Cutting a C₂₄H₁₆ hydrocarbon with five hexagons into fragments: lower bounds in the Hubbard model

The molecule is C₂₄H₁₆, with the SMILES C=C1C=CC=C2C1=CC1=CC(C3=CC=CC=C3)=CC3=C1C2=CC=C3. Its 24 carbons, numbered in that order, have one π orbital each, and the 28 bonds are 1–2–…–17, 18–19–…–24, 2–7, 6–21, 9–20, 11–18, 12–17 and 19–24. The Hamiltonian is H = −t Σ hᵢⱼ + U Σ nᵢ↑nᵢ↓, where hᵢⱼ = Σσ (c†ᵢσ cⱼσ + h.c.) hops along a bond. Here t = 1 and U = 12, so energies are in units of t.

We bound E₀, the lowest energy of this finite lattice model with 24 π electrons, using interacting pieces of at most six atoms.

Bounds are rounded outwards (lower ones down, upper ones up). Gaps and percentages come from the printed numbers.

From above, the best determinant found, which breaks spin symmetry with |n↑ − n↓| up to 0.99, gives −4.619 and a matrix-product state of bond dimension 300 gives E₀ ≤ −6.017, with a hopping energy of −11.8. For a lower bound, put xᵢ = nᵢ − 1 and qᵢ = xᵢ²/2. Since Σxᵢ = 0, the on-site terms equal 12Σqᵢ. If H is cut into pieces, E₀ is at least the sum of their lowest eigenvalues, each taken over all electron numbers N and spins S (Anderson's bound).

Start with the stars (an atom and its neighbours). A piece that lies inside a larger one is dropped. Each term is shared equally among those of the 23 pieces that contain it. Like pieces share a row.

piece | how many | N, S | energy ≥
−h₁₂ − (1/2)(h₂₃ + h₂₇) + 12q₁ + 4(q₂ + q₃) + 3q₇ | 1 | 4, 1 | −0.6642
−(1/2)(h₂₃ + h₃₄) + 4(q₂ + q₃ + q₄) | 6 | 3, 1/2 | −0.3539
−(1/2)(h₂₇ + h₆₇ + h₇₈) + 4(q₂ + q₈) + 3(q₆ + q₇) | 5 | 4, 1 | −0.5516
−(1/2)(h₄₅ + h₅₆) + 4(q₄ + q₅) + 3q₆ | 5 | 3, 1/2 | −0.3773
−(1/2)(h₅₆ + h₆₇ + h₆,₂₁) + 4q₅ + 3(q₆ + q₇ + q₂₁) | 2 | 4, 1 | −0.5769
−(1/2)(h₇₈ + h₈₉) + 3(q₇ + q₉) + 4q₈ | 3 | 3, 1/2 | −0.3998
−(1/2)(h₉,₂₀ + h₁₉,₂₀ + h₂₀,₂₁) + 3(q₉ + q₁₉ + q₂₀ + q₂₁) | 1 | 4, 1 | −0.6017

So E₀ ≥ −0.6642 − 6×0.3539 − 5×0.5516 − 5×0.3773 − 2×0.5769 − 3×0.3998 − 0.6017 = −10.3870. The pieces' ground states disagree: ⟨h₂₃⟩ is 0.46 in {1, 2, 3, 7} but 0.67 in {2, 3, 4} (the symmetry-averaged trial state has 0.36), and ⟨q₇⟩ is 0.018 in {1, 2, 3, 7} but 0.066 in {2, 6, 7, 8} (the trial state has 0.024). Moving a little of a term to the piece where it contributes the higher energy raises the sum.

The next table tunes the shares, then adds a free-electron piece that spans the whole graph (its minimum is −Σ|one-electron levels|), and then lets overlapping pieces trade terms Sᵢ·Sⱼ, xᵢxⱼ and longer hops that cancel in the sum. A linking piece is a bond that those rings miss, with its neighbours if that makes at most six.

pieces | how many | atoms in each | equal | tuned | free piece | trades | gap/hopping energy | seconds
bonds | 28 | 2 | −19.54 | −19.22 | −18.90 | −18.90 | 109% | 4.7
stars | 23 | 3–4 | −10.39 | −7.55 | −7.55 | −7.43 | 12% | 14
connected triples | 41 | 3 | −11.67 | −9.27 | −9.27 | −9.22 | 27% | 25
hexagons with linking pieces | 7 | 4–6 | −8.47 | −7.59 | −7.59 | −7.51 | 13% | 35
connected sets of four | 69 | 4 | −11.15 | −7.25 | −7.25 | −6.98 | 8.2% | 220
bonds with all their neighbours | 27 | 4–6 | −9.67 | −6.82 | −6.82 | −6.63 | 5.2% | 120

For the bonds with all their neighbours, the three steps remove 78%, 0% and 5% of the equal shares' gap. The stars end above the hexagons with linking pieces, although the latter have up to six atoms.

Here is a whole certificate on the hexagons with linking pieces, with the shares from the column “tuned” rounded. A piece's slack is its mean in the trial state less its bound.

piece | copies | N, S | energy ≥ | slack
−h₁₂ − 0.5h₂₃ − 0.8h₂₇ + 12q₁ + 12.2q₂ − 0.1q₃ + 2.1q₇ | 1 | 3, 1/2 or 5, 1/2 | −0.605 | 0.117
−0.5h₂₃ − 0.2h₂₇ − (h₃₄ + h₄₅ + h₅₆) − 0.4h₆₇ − 0.2q₂ + 12.1q₃ + 12(q₄ + q₅) + 4.4q₆ + 3.6q₇ | 1 | 6, 0 | −1.116 | 0.188
−0.6(h₆₇ + h₂₀,₂₁) − (h₆,₂₁ + h₇₈ + h₈₉) − 0.4h₉,₂₀ + 7.6q₆ + 6.3q₇ + 12q₈ + 5q₉ + 3.7q₂₀ + 8.2q₂₁ | 1 | 6, 0 | −1.421 | 0.562
−(h₉,₁₀ + h₁₈,₁₉) − 0.6(h₉,₂₀ + h₁₉,₂₀) − 0.5(h₁₀,₁₁ + h₁₁,₁₈) + 7q₉ + 11.7(q₁₀ + q₁₈) + 0.2q₁₁ + 6.7q₁₉ + 5.3q₂₀ | 1 | 6, 0 | −1.199 | 0.333
−0.5(h₁₀,₁₁ + h₁₁,₁₈ + h₁₂,₁₃ + h₁₂,₁₇) − h₁₁,₁₂ + 0.3(q₁₀ + q₁₈) + 11.8q₁₁ + 12.3q₁₂ + 0.7(q₁₃ + q₁₇) | 1 | 6, 0 | −0.682 | 0.116
−0.5(h₁₂,₁₃ + h₁₂,₁₇) − (h₁₃,₁₄ + h₁₄,₁₅ + h₁₅,₁₆ + h₁₆,₁₇) − 0.3q₁₂ + 11.3(q₁₃ + q₁₇) + 12(q₁₄ + q₁₅ + q₁₆) | 1 | 6, 0 | −1.208 | 0.020
−0.4(h₁₉,₂₀ + h₂₀,₂₁) − (h₁₉,₂₄ + h₂₁,₂₂ + h₂₂,₂₃ + h₂₃,₂₄) + 5.3q₁₉ + 3q₂₀ + 3.8q₂₁ + 12(q₂₂ + q₂₃ + q₂₄) | 1 | 6, 0 | −1.387 | 0.264

So E₀ ≥ −0.605 − 1.116 − 1.421 − 1.199 − 0.682 − 1.208 − 1.387 = −7.618. The slacks add up to 1.600, which is this certificate's gap up to rounding, and 35% of that lies in the piece on {6, 7, 8, 9, 20, 21}. The best entry in the table of all the cuts gives −6.63 ≤ E₀ ≤ −6.017.